Sums of squares for a spin-½ chain with XXZ and YYX terms

Each site n ∈ ℤ has a spin ½, with Pauli matrices Xₙ, Yₙ, Zₙ, and

H = Σₙ [−XₙXₙ₊₁Zₙ₊₂ − 2 YₙYₙ₊₁Xₙ₊₂].

Bound the ground-state energy per site, e, by writing H as a constant plus squares.

Bounds are rounded outwards (lower ones down, upper ones up), but values after ≈ are rounded to the nearest. Gaps come from the printed numbers, unless stated otherwise.

Term by term, e ≥ −3. Anticommuting terms do better, with a term shared among its translates where that helps: (−(1/3)X₁X₂Z₃ − (1/3)X₂X₃Z₄ − (1/3)X₃X₄Z₅)² = 1/3 and (−(2/3)Y₁Y₂X₃ − (2/3)Y₂Y₃X₄ − (2/3)Y₃Y₄X₅)² = 4/3, so e ≥ −√(1/3) − √(4/3) ≥ −1.733.

A square A†A has a nonnegative mean, and a Pauli string's lies in [−1, 1]. Write ≃ for equality once summed over translates.
A = 5 − 3X₁X₂Z₃ − 3Y₁Y₂X₃ − 3Y₃Y₄X₅ has A†A = 52 − 30X₁X₂Z₃ − 30Y₁Y₂X₃ − 30Y₃Y₄X₅ ≃ 52 − 30X₁X₂Z₃ − 60Y₁Y₂X₃.
The summand of H is then ≃ (1/30) A†A − 26/15, so e ≥ −26/15 ≈ −1.7333. That does no better than the anticommuting sets.

Matrix-product states of bond dimension χ give e ≤ −1.301 (χ = 2), −1.347 (χ = 4), −1.378 (χ = 8), −1.385 (χ = 16) and −1.388 (χ = 32). The best product state found has −0.795, which puts the correlation energy at about 0.593. Gaps to −1.388 below are fractions of that.

A semidefinite program finds the best squares built from all strings, of limited length, in a window of sites, with leftover terms of H bounded by their size:

most factors | most sites spanned | window | strings | e ≥ | gap | time
1 | 1 | 4 | 13 | −3 | 272% | 0.01 s
1 | 1 | 12 | 37 | −3 | 272% | 0.02 s
2 | 2 | 4 | 40 | −2.122 | 124% | 0.02 s
2 | 2 | 10 | 112 | −2.122 | 124% | 0.2 s
2 | 3 | 6 | 100 | −1.732 | 58% | 0.2 s
3 | 3 | 4 | 112 | −1.733 | 58% | 0.1 s
3 | 3 | 6 | 208 | −1.593 | 35% | 2 s
2 | 3 | 10 | 184 | −1.715 | 55% | 2 s

So −1.593 ≤ e ≤ −1.388. The lower bound comes from the row (3, 3, 6), by a separate certificate that is not printed. The row (2, 3, 6) falls from −1.732 to −1.807 when the squares may not use Yₙ anywhere, −1.795 without YₙXₙ₊₁, −1.779 without ZₙXₙ₊₁ and −1.775 without ZₙZₙ₊₂. Dropping YₙZₙ₊₂, YₙYₙ₊₁, Xₙ or YₙXₙ₊₂ alone widens its unrounded gap by under 1%. Other strings, which it uses no more than these, were not tested.

uncertified mean | best row's optimum | trial state
XₙXₙ₊₁Zₙ₊₂ | 0.524 | 0.434
YₙYₙ₊₁Xₙ₊₂ | 0.535 | 0.477